O(6) quantum rotors on the ruby lattice

Each site of the infinite ruby lattice (the 3.4.6.4 tiling) has a unit vector n with 6 components, whose squared angular momentum L² has levels l(l + 4). A site has 2 hexagon bonds and 2 triangle bonds.
H = ½ Σ L_i² − 8 Σ_hexagon n_i·n_j − 8 Σ_triangle n_i·n_j.
Bound the ground-state energy per site, e.

Bounds are rounded outwards (lower ones down, upper ones up). Gaps come from the printed bounds.

Write the coupling as −16n·γn, where the matrix γ has 1/4 on hexagon bonds and 1/4 on triangle bonds. Then −1 ≤ γ ≤ 1, and dropping L² gives e ≥ −16. Next give each bond the share |γ_ij| of its ends' kinetic energy. Its ground state is rotation invariant, and there it is |γ_ij| times the pendulum L² − 32 cos θ, with cos θ = n_i·n_j, which is tridiagonal on the zonal harmonics C_l, since cos θ C_l = ((l + 4)C_(l+1) + l C_(l−1))/(2l + 4). Its off-diagonal entries are negative, so putting any positive numbers in place of the C_l bounds it by the least ratio of a row's value to its C_l. Successive ratios C_l/C_(l−1) = 0.5, 0.387, 0.305, 0.245, 0.202, 0.215, 1, 1, … give at least −16. The shares add up to ½ per site, so e ≥ −8.000.

Completing a square gives L_i² ≥ div F_i − F_i² for any tangent field F_i. For a matrix B = b(γ), let F_i be the part of (Bn)_i tangent to the sphere, and s = n_i·(Bn)_i. Then L_i² ≥ 5(B_ii − s) + s² − (Bn)_i², and s² − 5s ≥ −25/4. What is left of H is a quadratic form in unit vectors, which its extreme eigenvalue bounds, so
e ≥ (5/2) tr b − 25/8 − ½ max(b² + 32γ),
with the trace taken per site and the maximum over −1 ≤ γ ≤ 1. Closed walks, with steps u = 1/4 and v = 1/4, give tr γ² = 2u² + 2v² = 1/4, tr γ³ = 2v³ = 1/32, tr γ⁴ = 6u⁴ + 20u²v² + 6v⁴ = 1/8, tr γ⁵ = 30u²v³ + 10v⁵ = 5/128 and tr γ⁶ = 22u⁶ + 132u⁴v² + 138u²v⁴ + 22v⁶ = 157/2048, while tr γ = 0.
b = 4.82 − 3.32γ has tr b = 4.82 and b² + 32γ = 23.2324 − 0.0048γ + 11.0224γ² ≤ 34.26, so e ≥ −8.205.
b = 5.64 − 3.31γ − 1.59γ² has tr b = 5.2425 and b² + 32γ = 31.8096 − 5.3368γ − 6.9791γ² + 10.5258γ³ + 2.5281γ⁴ ≤ 32.554, so e ≥ −6.296.
b = 5.68 − 2.88γ − 1.41γ² − 0.86γ³ has tr b ≈ 5.30063 and b² + 32γ = 32.2624 − 0.7168γ − 7.7232γ² − 1.648γ³ + 6.9417γ⁴ + 2.4252γ⁵ + 0.7396γ⁶ ≤ 32.281, so e ≥ −6.014.
The spherical model's b = √(32 − 32γ) has tr b ≥ 5.4032 by Gauss quadrature, so e ≥ −5.617, which is the spin-wave energy less 25/8.

From above, independent rotors with |ψ|² = exp(κ cos θ) have ⟨cos θ⟩ = m(κ) = I₃(κ)/I₂(κ) and energy (5/8)κm − 16m². At κ = 8.9, m = 0.74555 and e ≤ −4.746. If |ψ|² is the distribution of the directions of correlated Gaussian vectors, the bound is only −4.418.

The table collects the lower bounds, by the degree of b. Gaps to −4.746 are relative to the best trial state's |e|, 4.746.
method | e ≥ | gap | seconds
single bonds | −8.000 | 69% | –
degree 1 | −8.205 | 73% | 0.005
degree 2 | −6.296 | 33% | 0.009
degree 3 | −6.014 | 27% | 0.02
degree 5 | −5.762 | 21% | 0.03
degree 8 | −5.656 | 19% | 0.08
square root | −5.617 | 18% | 0.1
So −5.617 ≤ e ≤ −4.746. Second-order perturbation theory gives −(64 + 64)/30 ≈ −4.267, above a trial state. Spin waves give −16 + 5/2 × 5.403 ≈ −2.49, above a trial state.

With N components, the coupling scaled as N(N − 1), and the better lower bound's gap relative to the size of the upper bound:
N | factor | e ≥ (bonds) | e ≥ (square root) | e ≤ | state | gap
2 | 1/15 | −0.586 | −0.495 | −0.396 | product | 25%
3 | 0.2 | −1.674 | −1.284 | −1.061 | product | 21%
5 | 2/3 | −5.39 | −3.85 | −3.23 | product | 19%
9 | 2.4 | −18.94 | −12.92 | −11.03 | Gaussian | 17%
16 | 8 | −62.34 | −41.51 | −38.03 | Gaussian | 9.2%
32 | 496/15 | −255.80 | −167.60 | −160.47 | Gaussian | 4.4%